Ising honeycomb fragment of seven spins with a uniform cavity mode

With Pauli matrices X, Y, Z, and no cut-off on the quanta, whose energy is the unit,
H = h + a†a + gV(a + a†), g = 0.3,
h = 0.5(X₁ + X₂ + X₃ + X₄ + X₅ + X₆ + X₇) + 0.5(Z₁Z₂ + Z₂Z₃ + Z₂Z₇ + Z₃Z₄ + Z₄Z₅ + Z₅Z₆ + Z₆Z₇),
V = Z₁ + Z₂ + Z₃ + Z₄ + Z₅ + Z₆ + Z₇.
Enclose the lowest energy E.

Bounds are rounded outwards (lower ones down, upper ones up). Gaps come from the printed numbers.

h has the lowest level −4.5238. With |A|² = A†A, dropping |a + gV|² leaves h − 0.09V² ≥ −4.816, where
V² = 7 + 2(Z₁Z₂ + Z₁Z₃ + Z₁Z₄ + Z₁Z₅ + Z₁Z₆ + Z₁Z₇ + Z₂Z₃ + Z₂Z₄ + Z₂Z₅ + Z₂Z₆ + Z₂Z₇ + Z₃Z₄ + Z₃Z₅ + Z₃Z₆ + Z₃Z₇ + Z₄Z₅ + Z₄Z₆ + Z₄Z₇ + Z₅Z₆ + Z₅Z₇ + Z₆Z₇).
The bound ignores the commutators
C = [h, V] = −i(Y₁ + Y₂ + Y₃ + Y₄ + Y₅ + Y₆ + Y₇),
D = [V, C] = −2(X₁ + X₂ + X₃ + X₄ + X₅ + X₆ + X₇),
C†C = 7 + 2(Y₁Y₂ + Y₁Y₃ + Y₁Y₄ + Y₁Y₅ + Y₁Y₆ + Y₁Y₇ + Y₂Y₃ + Y₂Y₄ + Y₂Y₅ + Y₂Y₆ + Y₂Y₇ + Y₃Y₄ + Y₃Y₅ + Y₃Y₆ + Y₃Y₇ + Y₄Y₅ + Y₄Y₆ + Y₄Y₇ + Y₅Y₆ + Y₅Y₇ + Y₆Y₇).

Eigenstates have ⟨[H, Va]⟩ = ⟨(C − V)a − gV²⟩ = 0. Adding cg times this and its adjoint turns the square into |a + g(1 − c)V − gcC|², and leaves h − g²[(1 + c²)V² − c(1 − c)D + c²C†C]. Its lowest level, a lower bound on E for any c, is at least −4.723 at c = 0.15, −4.712 at 0.2, −4.712 at 0.25, −4.720 at 0.3 and −4.768 at 0.4 (near the best of eleven values tried, 70 ms in all). For c = 0.25 the operator is
h − 0.095625V² + 0.016875D − 0.005625C†C = −0.70875 + 0.46625(X₁ + X₂ + X₃ + X₄ + X₅ + X₆ + X₇) − 0.01125(Y₁Y₂ + Y₁Y₃ + Y₁Y₄ + Y₁Y₅ + Y₁Y₆ + Y₁Y₇ + Y₂Y₃ + Y₂Y₄ + Y₂Y₅ + Y₂Y₆ + Y₂Y₇ + Y₃Y₄ + Y₃Y₅ + Y₃Y₆ + Y₃Y₇ + Y₄Y₅ + Y₄Y₆ + Y₄Y₇ + Y₅Y₆ + Y₅Y₇ + Y₆Y₇) + 0.30875(Z₁Z₂ + Z₂Z₃ + Z₂Z₇ + Z₃Z₄ + Z₄Z₅ + Z₅Z₆ + Z₆Z₇) − 0.19125(Z₁Z₃ + Z₁Z₄ + Z₁Z₅ + Z₁Z₆ + Z₁Z₇ + Z₂Z₄ + Z₂Z₅ + Z₂Z₆ + Z₃Z₅ + Z₃Z₆ + Z₃Z₇ + Z₄Z₆ + Z₄Z₇ + Z₅Z₇).

The adiabatic bound works with the coordinate q = (a + a†)/2 instead. The zero-point energy of an oscillator of frequency κ gives a†a ≥ (1 − κ²)q² − (1 − κ)/2, and what is left can be minimized at each q. The lowest level of h + 0.6qV is concave in q, so it lies above its chords, and its slope is at most 4.2 in size. At q = 0, ±0.4, …, ±2.8 it is at least −4.524, −4.683, −4.988, −5.444, −6.113, −7.013, −8.127, −9.422. With κ = 0.6 the worst piece is −4.378 − 0.7625q + 0.64q² − 0.2, at q ≈ 0.596, so E ≥ −4.806. A finer and wider grid gives −4.790 at κ = 0.6, and a coherent state at q = 0.2 gives E ≤ −4.536.

Ritz gives −4.619 with 1 quantum, −4.6384 with 2, −4.64406 with 4 and −4.6444046 with 8. From below, E ≥ x if every 128×128 pivot Fₙ = h + n − x − (n + 1)g²VFₙ₊₁⁻¹V is positive, where a completed square shows Fₙ ≥ n/2 for large n. With that and Ritz at 27 quanta, E is in [−4.6444056, −4.6444055] (0.5 s). Relative to the shift from h's level (≈ 0.121) the gaps are 142% (square), 56% (commutator) and 120% (adiabatic).

uncertified means | h | V² | D | C†C
lowest level at c = 0 | −4.41 | 4.50 | 10.37 | 7.27
at c = 0.25 | −4.44 | 4.14 | 9.85 | 7.46
Ritz state, with ⟨a†a⟩ ≈ 0.10 | −4.42 | 3.46 | 9.11 | 9.24

As g varies, with the lower bounds on the left:
g | square | commutator (c) | adiabatic (κ) | E | coherent state
0.075 | −4.539 | −4.533 (0.2) | −4.548 (0.96) | [−4.530, −4.529] | −4.523
0.15 | −4.584 | −4.561 (0.2) | −4.604 (0.88) | [−4.549, −4.548] | −4.523
0.225 | −4.668 | −4.615 (0.2) | −4.684 (0.75) | [−4.584, −4.583] | −4.523
0.3 | −4.816 | −4.712 (0.25) | −4.790 (0.6) | [−4.645, −4.644] | −4.536
0.45 | −7.074 | −7.048 (0.05) | −7.410 (0.05) | [−6.941, −6.940] | −6.910
0.6 | −14.406 | −14.399 (0.02) | −14.858 (0) | [−14.363, −14.362] | −14.350